A strict-correlation bound on the ground state of five electrons hopping on 9 sites of a square lattice

A finite lattice model has five spin-polarized electrons, at most one per site. The sites are A (0,0), B (0,1), C (1,1), D (0,2), E (1,2), F (2,2), G (3,2), H (2,3), J (3,3):

  A
  B C
  D E F G
      H J

The Coulomb pair energy 60/r is rounded to w = 60, 42, 30, 27, 21, 20, 19, 17, 14 at squared distances r² = 1, 2, 4, 5, 8, 9, 10, 13, 18. With n_i counting the particles on site i, the Hamiltonian is Ĥ = T + W, where W is the total repulsion and T hops with amplitude −t = −10 along the bonds AB, BC, BD, CE, DE, EF, FG, FH, GJ, HJ. E₀ is its lowest eigenvalue.

Bounds are rounded outwards (lower ones down, upper ones up). Gaps come from the printed numbers.

The pair energies are
   B  C  D  E  F  G  H  J
A 60 42 30 27 21 17 17 14
B    60 60 42 27 19 21 17
C       42 60 42 27 27 21
D          60 30 20 27 19
E             60 30 42 27
F                60 60 42
G                   42 60
H                      60

Upper bounds. Without hopping, the best configuration (list of occupied sites) is ACDGH, with repulsion 42 + 30 + 17 + 17 + 42 + 27 + 27 + 20 + 27 + 42 = 291, so E₀ ≤ 291. A trial vector from diagonalizing 126 states gives E₀ ≤ 263.99, with ⟨n⟩ = A 0.97, B 0.11, C 0.81, D 0.94, E 0.16, F 0.06, G 0.90, H 0.62, J 0.44 (rounding makes them total 5.01). Gaps are relative to the 27.01 that hopping gains.

Lower bounds. For any potential u, Ĥ = (T + Σ u_i n_i) + (W − Σ u_i n_i). The first part describes free fermions, and is at least the sum of its lowest filled levels, which are rounded down here. The second is classical, and is at least its minimum over the 126 configurations.
1. Take u = 0. The filled levels sum to −23.84 − 19.09 − 8.23 + 0.00 + 0.00 = −51.16. The classical minimum is 291, at ACDGH. So E₀ ≥ 239.84 (gap 89%).
2. Take the mean field of the trial occupations, Σ_{j≠i} w_ij ⟨n_j⟩, rounded and shifted: u = (0, 103, 43, 18, 98, 99, 14, 35, 42). The filled levels sum to −1.05 + 9.04 + 15.50 + 29.22 + 40.12 = 92.83. The classical minimum is 337 − 342 = −5, at ABEFJ. So E₀ ≥ 87.83 (gap 652%).
3. Maximize over u, which is Kohn–Sham theory with the strictly correlated functional, and round: u = (0, 52, 42, 41, 56, 55, 40, 47, 44). The filled levels sum to −2.04 + 24.21 + 27.72 + 41.50 + 43.52 = 134.91. The classical minimum is 313 − 192 = 121, at ABEGJ (tied with ACDFJ, ACDGH, BDEGJ, BDGHJ and BEGHJ). So E₀ ≥ 255.91 (gap 30%).

Before u is rounded, mixtures of the free ground states and of the classical minima share one density, A 0.98, B 0.20, C 0.81, D 0.83, E 0.19, F 0.15, G 0.85, H 0.66, J 0.35 (uncertified; rounding makes them total 5.02). The determinant of the filled levels is itself a trial state, with energy at most 268.7. The gap of 8.08 has two sources: the trial vector lies 2.54 above step 3's sum of levels and 5.54 above its classical minimum. Eight of the vector's likeliest configurations are
configuration | repulsion W | Σu | W − Σu above its minimum | probability
ACDGH | 291 | 170 | 0 | 0.396
ACDGJ | 292 | 167 | 4 | 0.246
ADEGH | 312 | 184 | 7 | 0.056
ADEGJ | 304 | 181 | 2 | 0.052
ACDHJ | 299 | 174 | 4 | 0.049
ABDGH | 313 | 180 | 12 | 0.031
ABDGJ | 316 | 177 | 18 | 0.017
ACEGH | 331 | 185 | 25 | 0.016

Changing the hopping, with u optimized anew and each gap relative to that hopping's gain:
t | E₀ ≥, with u = 0 | E₀ ≥, best u | E₀ ≤ | gap
1 | 285.8 | 289.702 | 290.083 | 42%
3 | 275.6 | 283.87 | 286.16 | 47%
10 | 239.8 | 255.91 | 263.99 | 30%
30 | 137.5 | 163.52 | 178.33 | 13%
100 | −220.5 | −187.22 | −167.85 | 4.2%